Carrying a lower bound's operators from one geometry to the next: one C–O σ bond and two lone pairs of hydroxyacetone

Hydroxyacetone (C₃H₆O₂, SMILES CC(=O)CO, with its heavy atoms numbered from the left). Bond lengths in Å: C4–O5 1.40. We keep 6 electrons in 4 atom-centred combinations of RHF/6-31G orbitals, and freeze the other 34. They are 1 = sp(O5), 2 = sp(C4→O5), 3 = sp(O5→C4), 4 = p(O5).

Let a_p and b_p remove an up and a down electron from orbital p, and E_pq = a_p†a_q + b_p†b_q. Then H = Σ h_pq E_pq + ½ Σ (pq|rs) (E_pq E_rs − δ_qr E_ps) is defined by these rounded integrals, with h_pq = h_qp and (pq|rs) = (qp|rs) = (rs|pq). Any others are set to zero. That can drop small repulsion integrals, apart from their mean field, which we add to h. With that and the rounding, this H is only a model of the active space. Energies are in millihartree.
h11 = −4076, h22 = −2556, h33 = −4262, h44 = −3790, h12 = −152, h13 = −280, h23 = −465
(11|11) = 889, (11|22) = 381, (11|33) = 732, (11|44) = 710, (22|22) = 772, (22|33) = 525, (22|44) = 415, (33|33) = 1027, (33|44) = 766, (44|44) = 762
(12|12) = 10, (13|13) = 66, (14|14) = 93, (23|23) = 15, (24|24) = 7, (34|34) = 70
(11|12) = 32, (11|13) = 13, (11|23) = −18, (22|12) = −43, (22|13) = 36, (22|23) = 28, (33|12) = 2, (33|13) = 68, (33|23) = 5, (44|12) = 15, (44|13) = 27, (44|23) = −6
(12|13) = −8, (12|23) = −4, (13|23) = 7, (14|24) = 9, (14|34) = 40, (24|34) = 6

E₀ is the lowest energy of this finite-basis H for 6 electrons with total spin 0. ⟨H⟩ is linear in the moments γ_pq = ⟨E_pq⟩ and Γ(pq|rs) = ⟨E_pq E_rs⟩ − δ_qr γ_ps, the spin-free one- and two-electron reduced density matrices (RDMs). As H is real, we can take the state to be real, with γ_pq = γ_qp and Γ(pq|rs) = Γ(rs|pq) = Γ(qp|sr). Minimizing ⟨H⟩ over all values of the moments that meet a chosen set of necessary conditions is a semidefinite program, and gives a lower bound (the variational 2-RDM method, or bootstrap).

Our operators are the excitations E_pq, the triplet excitations M_pq = √6 b_p†a_q, the singlet pairs S_pq = b_q a_p + b_p a_q, the triplet pairs T_pq = √6 a_q a_p, the hole pairs S† and T†, and c_p = √2 a_p and c†. The square roots only clear fractions. Averaging a state over all directions of its spin leaves γ and Γ unchanged, so we always do so, for trial states too. Then γ and Γ determine the averages of our operators' products. Normal ordering gives
⟨M_pq†M_rs⟩ = 3δ_pr γ_qs − Γ(qp|rs) − 2Γ(qs|rp)
⟨S_pq†S_rs⟩ = Γ(pr|qs) + Γ(ps|qr)
For holes, add 2δ_pq w_rs + 2δ_rs w_pq − δ_ps w_rq − δ_rq w_ps to each Γ(pq|rs), where w = δ − γ.

The N-representability conditions that we impose are:
- Sum rules, two for the number of electrons and one for the total spin: Σ γ_pp = 6, Σ_r Γ(pq|rr) = 5γ_pq and Σ_r Γ(pr|rq) = −γ_pq.
- Box bounds: 0 ≤ γ_pp ≤ 2, 0 ≤ Γ(pp|qq) ≤ 4, and any other γ is within ±1 and Γ within ±2.
- ⟨A†A⟩ ≥ 0 for each single operator A above.
- The square O†O has ⟨O†O⟩ ≥ 0 for every real combination O of the operators in a chosen basis, so that their moment matrix ⟨A†B⟩ is positive semidefinite. It has a block for each type of operator, and the constant 1 counts as type E. Complete blocks give the P (S, T), Q (S†, T†) and G (E, M) conditions. With only two holes, Q alone would already be exact.

This H is small enough to diagonalize, so we do that first. To make a trial state, we take the main kets of the exact lowest state, and optimize and round their amplitudes. This trial state, which we don't normalize, gives an upper bound. In its kets, pq creates the singlet pair a_p†b_q† + a_q†b_p†, and pp creates a_p†b_p†.
ψ = 200|11 33 44⟩ + 185|11 23 44⟩ + 116|11 22 44⟩ − 7|22 33 44⟩ − 5|11 22 33⟩ − 5|13 22 44⟩ − 4|12 33 44⟩
Its energy is U ≈ −14126.990, and its correlation energy, counted from the determinant of its most occupied natural orbitals, is 18.3. The orbitals hold 2.00, 0.78, 1.22 and 2.00 electrons. By the gap we mean U minus the lower bound, and by a gain or loss a rise or fall of the lower bound. We also solve with complete blocks beforehand, and use that bound and E₀ to judge our progress and decide when to stop.

We start with an empty basis. The bound is then −16310.

At each step we look for single operators or small groups that would rule out the current minimizer, and shortlist them, mainly by cheap estimates that use ψ. We try each candidate by solving again, and keep the one that raises the bound most per operator. Those that we show or work through are picked afterwards: the winner, and a sample that favours large gains and violations. Choices are made before rounding, and ties or very near ties are broken arbitrarily. Gains, losses and computed bounds follow from the rounded gaps, so a very small gain or loss shows as zero. Moments, matrix entries, weights and other diagnostics are each rounded from unrounded values, so they can disagree in the last digits, or show as zero when small. Numbers are computed in floating point unless they are called proved. Proved bounds are rounded outwards, and the windows between them come from the printed numbers, as do percentages. By the minimizer we mean the optimal moments, taken near their analytic centre if they aren't unique.

In tables, O combines the new operators, and perhaps some already in the basis, so that its square has a negative average at the minimizer.

Steps 1 to 3, showing only what we keep:
step | gap | add | O | ⟨O†O⟩ | in ψ | gain
1 | 2183 | E14, E34, E41 | E14 + E34 + 0.9 E41 | −10 | 0.8 | 497
2 | 1686 | M12, M22 | M12 + 0.8 M22 | −7.7 | 1.0 | 288
3 | 1398 | E43 | E34 + 0.9 E43 | −2.8 | 0.76 | 129

The dual solution is a certificate: it writes ⟨H⟩ as the bound plus nonnegative terms, such as weighted squares. A term's slack is its value in ψ, so the slacks add up to the gap and show where the bound, or ψ, falls short. In a tight certificate, an operator's square can therefore have a large weight only if the operator nearly annihilates ψ. A certificate's split into squares isn't unique, so squares that we quote in different places can come from different splits.

Step 4. The gap is 1269. We try 22 candidates, and show 7.
Slack in each block or other part of the certificate, leaving out any that rounds to zero: box bounds 1092, single operators 116, E 55, M 6.
The off-diagonal moments that lower the minimizer's energy most, relative to ψ, are γ13 = 0.80 (0.00 in ψ; coefficient −560 in ⟨H⟩, counting every term with this moment), γ12 = 1 (0.00 in ψ; coefficient −304 in ⟨H⟩), Γ(13|33) = −2 (0.01 in ψ; coefficient 136 in ⟨H⟩) and Γ(13|13) = −2 (−0.01 in ψ; coefficient 66 in ⟨H⟩).
add | O | ⟨O†O⟩ | in ψ | gain
E13, E31 | E13 + E31 | −3.9 | 0.76 | 128
M23 | M12 + 0.8 M23 | −7.8 | 1.2 | 64
M23, M31, M33 | M31 − M33 − 0.8 M23 | −34 | 2.5 | 444
M31, M33 | M31 − M33 | −16 | 4.1 | 320
M32 | M12 + M32 | −6.1 | 0.72 | 110
S11†, S13† | S11† − S13† | −4.8 | <0.01 | 117
S13†, S33† | S13† + S33† | −11 | 0.5 | 260
We keep M31 and M33. The new certificate has M31 in the square of M31 − 0.58 M33 − 0.27 M22 + 0.08 M12, with weight 32, and its cross terms with M31 supply 110 of the coefficient 136 of Γ(13|33) in ⟨H⟩.

Step 5. The gap is 949. We try 22 candidates, and show 9.
Slack by part: box bounds 696, single operators 134, E 35, M 84.
Terms with most slack, taking at most one from each block: 66(2 + Γ(13|13)) has 131; 92(1 − γ12) has 92; 40(2 − Γ(12|33)) has 80.
Off the diagonal, the energy is lowered most by γ13 = 0.88 (0.00 in ψ; coefficient −560 in ⟨H⟩), γ12 = 1 (0.00 in ψ; coefficient −304 in ⟨H⟩), Γ(13|13) = −2 (−0.01 in ψ; coefficient 66 in ⟨H⟩) and Γ(22|23) = −1 (0.35 in ψ; coefficient 56 in ⟨H⟩).
add | O | ⟨O†O⟩ | in ψ | gain
E24 | E34 + 0.9 E24 + 0.7 E43 | −4.4 | 0.05 | 105
E42 | E14 + 0.7 E42 | −1.8 | <0.01 | 80
M13 | M13 − M31 | −12 | 2.3 | 211
M23 | M23 − 0.8 M31 + 0.8 M33 | −16 | 1.7 | 124
M44 | M31 + 0.6 M44 | −1.3 | 2.3 | 18
S11†, S33† | S11† + S33† | −8.0 | 0.39 | 132
S22†, S23†, S44† | S22† + S23† + S44† | −24 | <0.1 | 129
T24, T34 | T24 − 0.7 T34 | −3.8 | 0.12 | 75
c2†, c3† | c3† + 0.6 c2† | −0.77 | 0.071 | 90
We keep M13, which moves an electron from sp(O5→C4) to sp(O5) and flips its spin. Since M13 puts an electron into the nearly full sp(O5), it nearly annihilates ψ, and its square averages to only 0.0032 there. The new certificate has M13 in the square of M33 + 0.85 M12 + 0.68 M22 − 0.67 M31 + 0.53 M13, with weight 31, and its cross terms with M13 supply all of the coefficient 66 of Γ(13|13) in ⟨H⟩.

Steps 6 to 13, showing only what we keep:
step | gap | add | O | ⟨O†O⟩ | in ψ | gain
6 | 738 | M21 | M12 − 0.8 M21 | −7.7 | 2.2 | 291
7 | 447 | M23 | M12 + M23 | −11 | 1.9 | 167
8 | 280.4 | M32 | M23 − M32 | −12 | 4.9 | 163.9
9 | 116.5 | E24 | E24 + 0.9 E41 + 0.9 E43 | −6.0 | 1.2 | 94.3
10 | 22.15 | E42 | E42 + 0.7 E24 | −2.2 | 0.57 | 16.45
11 | 5.70 | M11 | M11 − M12 | −0.073 | 0.0029 | 1.93
12 | 3.77 | S33†, S44† | S44† + 0.3 S33† | −0.057 | 0.029 | 2.38
13 | 1.394 | S11† | S11† + 0.1 S33† | −0.0077 | 0.00069 | 1.244

With 18 operators added, the gap is 0.150. We stop here, and accept this gap against the 0.005 that complete blocks would leave. We try removing each operator in turn, but drop none.

The sum-of-squares certificate for the conditions that we chose, rounded to rational numbers and verified in exact arithmetic, proves E₀ ≥ −14127.140. These are some of its main squares:
weight | operator | slack
243 | M32 − 0.42 M33 + 0.22 M22 + 0.1 M12 + … | 0.014
148 | M23 + 0.63 M33 − 0.45 M22 − 0.16 M11 + … | 0.017
48 | M13 − 0.43 M22 − 0.41 M33 − 0.29 M11 + … | 0.005
37 | M11 − 0.49 M12 − 0.33 M22 − 0.32 M33 + … | 0.002
The operator M32 − 0.8 M33 takes an electron from the antibonding combination of sp(C4→O5) and sp(O5→C4), φ2 − 0.8φ3 (where φ_p is orbital p), which holds only 0.019 electrons. So its square averages to only 0.052 in ψ, against 0.66 for M32 alone.
The operator M23 − 1.3 M22 takes an electron from the antibonding combination of sp(O5→C4) and sp(C4→O5), φ3 − 1.3φ2, which holds only 0.020 electrons. So its square averages to only 0.083 in ψ, against 2.0 for M23 alone.
The sum M22 + M33 is √6 times the spin-lowering operator of sp(C4→O5) and sp(O5→C4) together, whose spins largely cancel: its square averages to 0.002 in ψ, against 1.7 for M22 alone.

With the trial state, we have proved −14127.140 ≤ E₀ ≤ −14126.989, a window of 0.151, or 0.83% of ψ's correlation energy. Our earlier diagonalization gave E₀ ≈ −14126.995, so the lower bound is off by 0.145 and the upper by 0.006.

The next geometry: one C–O σ bond and two lone pairs of hydroxyacetone with its C4–O5 bond stretched to 1.65 Å. We number each geometry's orbitals to match the last as well as we can, by their names, integrals and mean-field density, and carry each operator over by those numbers. H now has these integrals:
h11 = −4091, h22 = −2264, h33 = −3966, h44 = −3702, h12 = −136, h13 = −256, h23 = −242
(11|11) = 891, (11|22) = 339, (11|33) = 727, (11|44) = 719, (22|22) = 723, (22|33) = 436, (22|44) = 361, (33|33) = 909, (33|44) = 733, (44|44) = 765
(12|12) = 5, (13|13) = 85, (14|14) = 105, (23|23) = 12, (24|24) = 4, (34|34) = 55
(11|12) = 21, (11|13) = −2, (11|23) = −21, (22|12) = −27, (22|13) = 45, (22|23) = 10, (33|12) = 6, (33|13) = 68, (33|23) = −8, (44|12) = 12, (44|13) = 24, (44|23) = −12
(12|13) = −9, (13|23) = 7, (14|24) = 6, (14|34) = 32, (24|34) = 2

As before, we first diagonalize H, solve with complete blocks, and make a trial state:
ψ = 50|11 23 44⟩ + 49|11 33 44⟩ + 27|11 22 44⟩ − 2|12 33 44⟩ − 2|13 22 44⟩ − 2|22 33 44⟩
Its energy is U ≈ −13343.182, and its correlation energy, counted from the determinant of its most occupied natural orbitals, is 29. The orbitals hold 2.00, 0.80, 1.21 and 2.00 electrons, each rounded separately.

With the same 18 operators, the bound is −13343.818 and the gap is 0.636. This is what removing some of them would lose, for the last H and for this one:
operator | loss before | loss now
E43 | 0.540 | 0.574
M11 | 0.493 | 2.45
M12 | 47.7 | 49.8
M13 | 2.444 | 3.37
M21 | 26.51 | 27.33
M23 | 189.4 | 176.9
M32 | 149.0 | 142.8
M33 | 18.34 | 33.3
S33† | 3.23 | 5.87
S44† | 2.484 | 4.33

We add nothing here, and accept this gap against the 0.322 that complete blocks would leave. We try removing each operator in turn, but drop none.

The sum-of-squares certificate for the conditions that we chose, rounded to rational numbers and verified in exact arithmetic, proves E₀ ≥ −13343.818. These are some of its main squares:
weight | operator | slack
222 | E14 + 0.2 E34 + 0.17 E43 + 0.15 E24 + … | 0.11
167 | M32 − 0.48 M33 + 0.13 M11 + 0.09 M12 + … | 0.11
97 | M23 + 0.77 M33 − 0.23 M11 − 0.21 M22 + … | 0.05
42 | M13 − 0.46 M22 − 0.43 M33 − 0.22 M11 + … | 0.02
The operator E34 + 0.8 E24 puts an electron into the bonding combination of sp(O5→C4) and sp(C4→O5), φ3 + 0.8φ2, which already holds 1.96 electrons. So its square averages to only 0.073 in ψ, against 0.79 for E34 alone.

With the trial state, we have proved −13343.818 ≤ E₀ ≤ −13343.181, a window of 0.637, or 2.2% of ψ's correlation energy. Our earlier diagonalization gave E₀ ≈ −13343.504, so the lower bound is off by 0.314 and the upper by 0.323.

The next geometry: one C–O σ bond and two lone pairs of hydroxyacetone with its C4–O5 bond stretched to 1.95 Å. The orbitals are now 1 = sp(O5), 2 = sp(C4→O5), 3 = p(O5→C4), 4 = p(O5). H now has these integrals:
h11 = −4096, h22 = −1981, h33 = −3735, h44 = −3636, h12 = −92, h13 = −197, h23 = −113
(11|11) = 886, (11|22) = 299, (11|33) = 720, (11|44) = 726, (22|22) = 674, (22|33) = 362, (22|44) = 309, (33|33) = 820, (33|44) = 706, (44|44) = 768
(12|12) = 2, (13|13) = 100, (14|14) = 114, (23|23) = 9, (24|24) = 2, (34|34) = 46
(11|12) = 11, (11|13) = −10, (11|23) = −20, (22|12) = −17, (22|13) = 43, (22|23) = −2, (33|12) = 5, (33|13) = 54, (33|23) = −13, (44|12) = 7, (44|13) = 17, (44|23) = −15
(12|13) = −8, (13|23) = 6, (14|24) = 4, (14|34) = 23

As before, we first diagonalize H, solve with complete blocks, and make a trial state:
ψ = 50|11 23 44⟩ + 42|11 33 44⟩ + 21|11 22 44⟩ − 3|12 33 44⟩ − 2|13 22 44⟩ − 2|22 33 44⟩
Its energy is U ≈ −12804.118, and its correlation energy, counted from the determinant of its most occupied natural orbitals, is 46. The orbitals hold 2.00, 0.82, 1.19 and 2.00 electrons, each rounded separately.

With the same 18 operators, the bound is −12805.130 and the gap is 1.012. This is what removing some of them would lose, for the last H and for this one:
operator | loss before | loss now
E24 | 8.81 | 9.62
E41 | 0.160 | 0.043
E43 | 0.574 | 9.36
M12 | 49.8 | 44.8
M13 | 3.37 | 17.14
M21 | 27.33 | 28.44
M22 | 2.151 | 12.05
M32 | 142.8 | 132.2
M33 | 33.3 | 51.3
S11† | 2.74 | 6.21

If a square averages to −v at the minimizer, forcing it up to zero should raise the bound by about kv²/2, where k is its stiffness. A new operator often gains more than that, since it allows other squares too. One extra solve gives the stiffness of every square: 1/k = gᵀ(∇²Φ)⁻¹g, where g is the gradient of that average with respect to the independent moments, and Φ = −μ Σ log det is the interior-point solver's barrier, summed over the blocks and scalar inequalities, at the central path's point with μ = gap/200. These estimates can be a poor guide, so we leave them out at steps where box bounds account for much of the gap.

Step 1. The gap is 1.012. We try 18 candidates, and show 9.
(a) The minimizer has Γ(24|24) = −0.118 (0.00 in ψ; coefficient 2 in ⟨H⟩), Γ(22|22) = 0.1242, Γ(22|23) = 0.2852, Γ(22|33) = 0.747, Γ(23|32) = 0.652, Γ(24|34) = 0.086 and Γ(44|44) = 1.95. For O = S22 − 0.4 S23 + 0.08 S44,
⟨O†O⟩ = 2Γ(22|22) + 0.16[Γ(22|33) + Γ(23|32)] + 0.0128Γ(44|44) − 1.6Γ(22|23) + 0.32Γ(24|24) − 0.128Γ(24|34) = 0.2484 + 0.2238 + 0.0250 − 0.4563 − 0.0378 − 0.0110 = −0.0079, against 0.036 in ψ.
Adding S22, S23 and S44 would give the enlarged matrix the lowest eigenvalue −0.0070, whose eigenvector's square has stiffness 500, which suggests a gain of 0.012. They gain 0.016.
(b) The minimizer has Γ(44|44) = 1.950 (2.00 in ψ), γ22 = 0.84, γ33 = 1.196, γ44 = 1.975, Γ(23|23) = 0.24, Γ(33|33) = 0.51 and Γ(34|34) = −0.005. For O = S44† − 0.7 S33† + 0.6 S22†,
⟨O†O⟩ = [4 − 4γ44 + 2Γ(44|44)] + 0.49[4 − 4γ33 + 2Γ(33|33)] + 0.36[4 − 4γ22 + 2Γ(22|22)] − 2.8Γ(34|34) + 2.4Γ(24|24) − 1.68Γ(23|23) = 0.00 + 0.12 + 0.32 + 0.01 − 0.28 − 0.40 = −0.23, against 0.061 in ψ.
Adding S22† would give eigenvalue −0.13 and stiffness 19, so we expect 0.16. It gains 0.611.
(c) The minimizer has Γ(44|44) = 1.95 (2.00 in ψ) and Γ(24|34) = 0.09 (0.00 in ψ; coefficient 0 in ⟨H⟩). For A = S44† and B = S23†,
⟨A†A⟩ = 4 − 4γ44 + 2Γ(44|44) = 0.000
⟨A†B⟩ = 2Γ(24|34) = 0.17, ⟨B†B⟩ = 2 − γ22 − γ33 + Γ(22|33) + Γ(23|32) = 1.37
So O = A − 0.1B has ⟨O†O⟩ = −0.020, against 0.014 in ψ.
Adding S23† would give eigenvalue −0.068 and stiffness 110, so we expect 0.25. It gains 0.466.
Gains from other candidates: E11, E13 and E44 → 0.081; M34 and M42 → 0.272; S13† → 0.567; T12† and T23† → 0.341; T14† and T24† → 0.002; T14† and T34† → 0.341.
We keep S22†, which puts a singlet pair into sp(C4→O5). To see why S33† and S22† go together, note that S33†|11 22 44⟩ = S22†|11 33 44⟩. These kets have amplitudes 21 and 42 in ψ, so they cancel in S33† − 0.5 S22†. Its square averages to 0 in ψ, against 0.24 for S33† alone. The new certificate has S22† in the square of S33† − 0.51 S22† − 0.05 S11† + …, with weight 108.

With 1 operator added, the gap is 0.401. We stop here, and accept this gap against the 0.197 that complete blocks would leave. We try removing each operator in turn, but drop none.

The sum-of-squares certificate for the conditions that we chose, rounded to rational numbers and verified in exact arithmetic, proves E₀ ≥ −12804.520. These are some of its main squares:
weight | operator | slack
187 | E14 + 0.16 E34 + 0.13 E43 + 0.11 E24 + … | 0.104
109 | S33† − 0.51 S22† | 0.005
83 | M33 − 0.77 M32 + 0.69 M23 − 0.56 M11 + … | 0.057
52 | M11 − 0.55 M12 − 0.28 M13 − 0.2 M23 + … | 0.020
The operator E34 + 0.8 E24 puts an electron into the bonding combination of p(O5→C4) and sp(C4→O5), φ3 + 0.8φ2, which already holds 1.89 electrons. So its square averages to only 0.18 in ψ, against 0.81 for E34 alone.

With the trial state, we have proved −12804.520 ≤ E₀ ≤ −12804.118, a window of 0.402, or 0.87% of ψ's correlation energy. Our earlier diagonalization gave E₀ ≈ −12804.315, so the lower bound is off by 0.205 and the upper by 0.197.

The next geometry: one C–O σ bond and two lone pairs of hydroxyacetone with its C4–O5 bond stretched to 2.80 Å. The orbitals are now 1 = sp(O5), 2 = p(C4→O5), 3 = p(O5→C4), 4 = p(O5). H now has these integrals:
h11 = −4057, h22 = −1453, h33 = −3434, h44 = −3538, h12 = −18, h13 = −74, h23 = −4
(11|11) = 869, (11|22) = 216, (11|33) = 702, (11|44) = 733, (22|22) = 610, (22|33) = 239, (22|44) = 213, (33|33) = 722, (33|44) = 671, (44|44) = 773
(13|13) = 114, (14|14) = 123, (23|23) = 5, (34|34) = 37
(11|12) = −2, (11|13) = −12, (11|23) = −15, (22|12) = −5, (22|13) = 27, (22|23) = −14, (33|13) = 21, (33|23) = −13, (44|13) = 4, (44|23) = −14
(12|13) = −5, (13|23) = 4, (14|34) = 8

As before, we first diagonalize H, solve with complete blocks, and make a trial state:
ψ = 20|11 23 44⟩ + 10|11 33 44⟩ + 4|11 22 44⟩ − |12 33 44⟩
Its energy is U ≈ −12102.407, and its correlation energy, counted from the determinant of its most occupied natural orbitals, is 102. The orbitals hold 2.00, 0.91, 1.09 and 2.00 electrons.

With the same 19 operators, the bound is −12118.00 and the gap is 15.59. This is what removing some of them would lose, for the last H and for this one:
operator | loss before | loss now
E14 | 8.09 | 11.27
E24 | 2.025 | 1.76
E41 | 0.080 | 0.03
E43 | 0.491 | 4.93
M13 | 9.57 | 26.7
M21 | 12.81 | 3.33
S22† | 0.611 | 7.69
S33† | 14.23 | 26.8

Step 1. The gap is 15.59. We try 17 candidates, and show 7.
(a) The minimizer has Γ(44|44) = 1.19 (2.00 in ψ), Γ(24|34) = 0.49 (0.00 in ψ; coefficient 0 in ⟨H⟩), γ22 = 1.00, γ33 = 1.41, γ44 = 1.59, Γ(22|33) = 1.41 and Γ(23|32) = 0.17. For O = S44† − 0.6 S23†,
⟨O†O⟩ = [4 − 4γ44 + 2Γ(44|44)] + 0.36[2 − γ22 − γ33 + Γ(22|33) + Γ(23|32)] − 2.4Γ(24|34) = 0.02 + 0.42 − 1.18 = −0.74, against 0.63 in ψ.
Adding S23† would give eigenvalue −0.93 and stiffness 5.1, so we expect 2.2. It gains 12.86.
(b) The minimizer has Γ(24|42) = −0.19 (−0.91 in ψ; coefficient 0 in ⟨H⟩), Γ(22|44) = 1.59, Γ(33|44) = 2.01 and Γ(34|43) = −1.01. For O = M42 + 0.6 M34,
⟨O†O⟩ = [3γ22 − 2Γ(22|44) − Γ(24|42)] + 0.36[3γ44 − 2Γ(33|44) − Γ(34|43)] − 3.6Γ(24|34) = 0.01 + 0.63 − 1.76 = −1.12, against 1.0 in ψ.
Adding M34 and M42 would give eigenvalue −0.84 and stiffness 1.4, so we expect 0.49. They gain 0.40, though neither helps alone. The new minimizer satisfies this square mainly by moving Γ(24|34) from 0.49 to 0.00.
(c) The minimizer has Γ(24|34) = 0.49 (0.00 in ψ; coefficient 0 in ⟨H⟩) and Γ(24|42) = −0.19 (−0.91 in ψ; coefficient 0 in ⟨H⟩). For A = M42, B = M34 and C = M24,
⟨A†A⟩ = 3γ22 − 2Γ(22|44) − Γ(24|42) = 0
⟨A†B⟩ = −3Γ(24|34) = −1.48, ⟨B†B⟩ = 3γ44 − 2Γ(33|44) − Γ(34|43) = 1.76
⟨A†C⟩ = −3Γ(24|24) = 0.00, ⟨B†C⟩ = −2Γ(23|44) − Γ(24|43) = −1.48, ⟨C†C⟩ = 3γ44 − 2Γ(22|44) − Γ(24|42) = 1.78
So O = A + 0.7B + 0.4C has ⟨O†O⟩ = −1.8, against 0.83 in ψ.
Adding M24, M34 and M42 would give eigenvalue −1.1 and stiffness 1.3, so we expect 0.79. They gain 0.40, though none of them helps alone. The new minimizer satisfies this square mainly by moving Γ(24|34) from 0.49 to 0.00.
Gains from other candidates: E22, E32 and E33 → 6.21; E22, E32 and E44 → 6.59; S13† → 3.01; T14† and T34† → 2.07.
We keep S23†, which puts a singlet pair into p(C4→O5) and p(O5→C4). Note that S22†|11 33 44⟩ = −S23†|11 23 44⟩. These kets have amplitudes 10 and 20 in ψ, so they cancel in S22† + 0.5 S23†. Its square averages to 0 in ψ, against 0.44 for S22† alone. The new certificate has S23† in the square of S22† + 0.44 S23† + 0.2 S11† − 0.08 S33† + …, with weight 62, and its cross terms with S23† supply −8.9 of the coefficient −26 of Γ(23|33) in ⟨H⟩.

Step 2. The gap is 2.733. We try 20 candidates, and show 8.
Terms with most slack: the square of M12 + 0.67 M13 + 0.48 M32 − 0.38 M33 + … with weight 43 has 1.5; the square of E14 + 0.1 E34 + 0.05 E24 + 0.03 E43 + … with weight 259 has 0.38.
add | lowest eigenvector of the enlarged matrix | eigenvalue −v | eigenvector's square in ψ | k | kv²/2 | gain
E13, E33, E44 | 0.9 E13 + 0.4 E33 − 0.3 E44 | −0.056 | 0.018 | 780 | 1.2 | 1.493
M14, M34 | M14 + 0.1 M34 | −0.0086 | 0.0080 | 4800 | 0.18 | 0.217
M41, M42 | 0.9 M42 − 0.5 M41 | −0.043 | 0 | 440 | 0.41 | 0.745
M41, M43 | 0.7 M41 + 0.7 M43 | −0.072 | 0 | 450 | 1.2 | 0.839
S12† | 0.6 S12† − 0.6 S22† + 0.5 S33† + 0.2 S11† + … | −0.0093 | 0.00008 | 920 | 0.040 | 0.262
S13† | 0.7 S13† + 0.7 S33† − 0.1 S22† + 0.08 S23† + … | −0.12 | <0.001 | 350 | 2.5 | 1.921
T14†, T24†, T34† | 0.7 T14† − 0.6 T34† + 0.3 T24† | −0.17 | 0 | 140 | 2.0 | 1.921
T14†, T34† | 0.7 T14† − 0.7 T34† | −0.15 | 0 | 190 | 2.1 | 1.921
We keep S13†, which puts a singlet pair into sp(O5) and p(O5→C4). Since S13† puts an electron into the nearly full sp(O5), it nearly annihilates ψ, and its square averages to about 0 there. The new certificate has S13† in the square of S13† + 0.15 S33† − 0.06 S22† + 0.007 S11† + …, with weight 237, and its cross terms with S13† supply all of the coefficient −148 of γ13 in ⟨H⟩.

With 2 operators added, the gap is 0.812. We stop here, and accept this gap against the 0.812 that complete blocks would leave. We try removing each operator in turn, and drop E14, E24, E34, E41, E42, E43 and M21, which add little. The gap is then 0.821.

The sum-of-squares certificate for the conditions that we chose, rounded to rational numbers and verified in exact arithmetic, proves E₀ ≥ −12103.229. These are some of its main squares:
weight | operator | slack
120 | M13 − 0.43 M11 + 0.21 M33 + 0.12 M22 + … | 0.02
102 | S33† + 0.34 S11† + 0.15 S23† − 0.11 S22† | 0.01
66 | S22† + 0.48 S23† + 0.05 S11† | 0.06
36 | M32 + 0.71 M22 + 0.38 M33 − 0.24 M23 + … | 0.04

With the trial state, we have proved −12103.229 ≤ E₀ ≤ −12102.407, a window of 0.822, or 0.81% of ψ's correlation energy. Our earlier diagonalization gave E₀ ≈ −12103.220, so the lower bound is off by 0.009 and the upper by 0.813.

Here is a summary, with the gap that each H has if we give it the final basis, or complete blocks:
C4–O5 in Å | gap at first | added | dropped | kept | gap then | with the final basis | with complete blocks
1.4 | 2183 | 18 | 0 | 18 | 0.150 | 36.0 | 0.005
1.65 | 0.636 | 0 | 0 | 18 | 0.636 | 24.34 | 0.322
1.95 | 1.012 | 1 | 0 | 19 | 0.401 | 16.23 | 0.197
2.8 | 15.59 | 2 | 7 | 14 | 0.821 | 0.821 | 0.812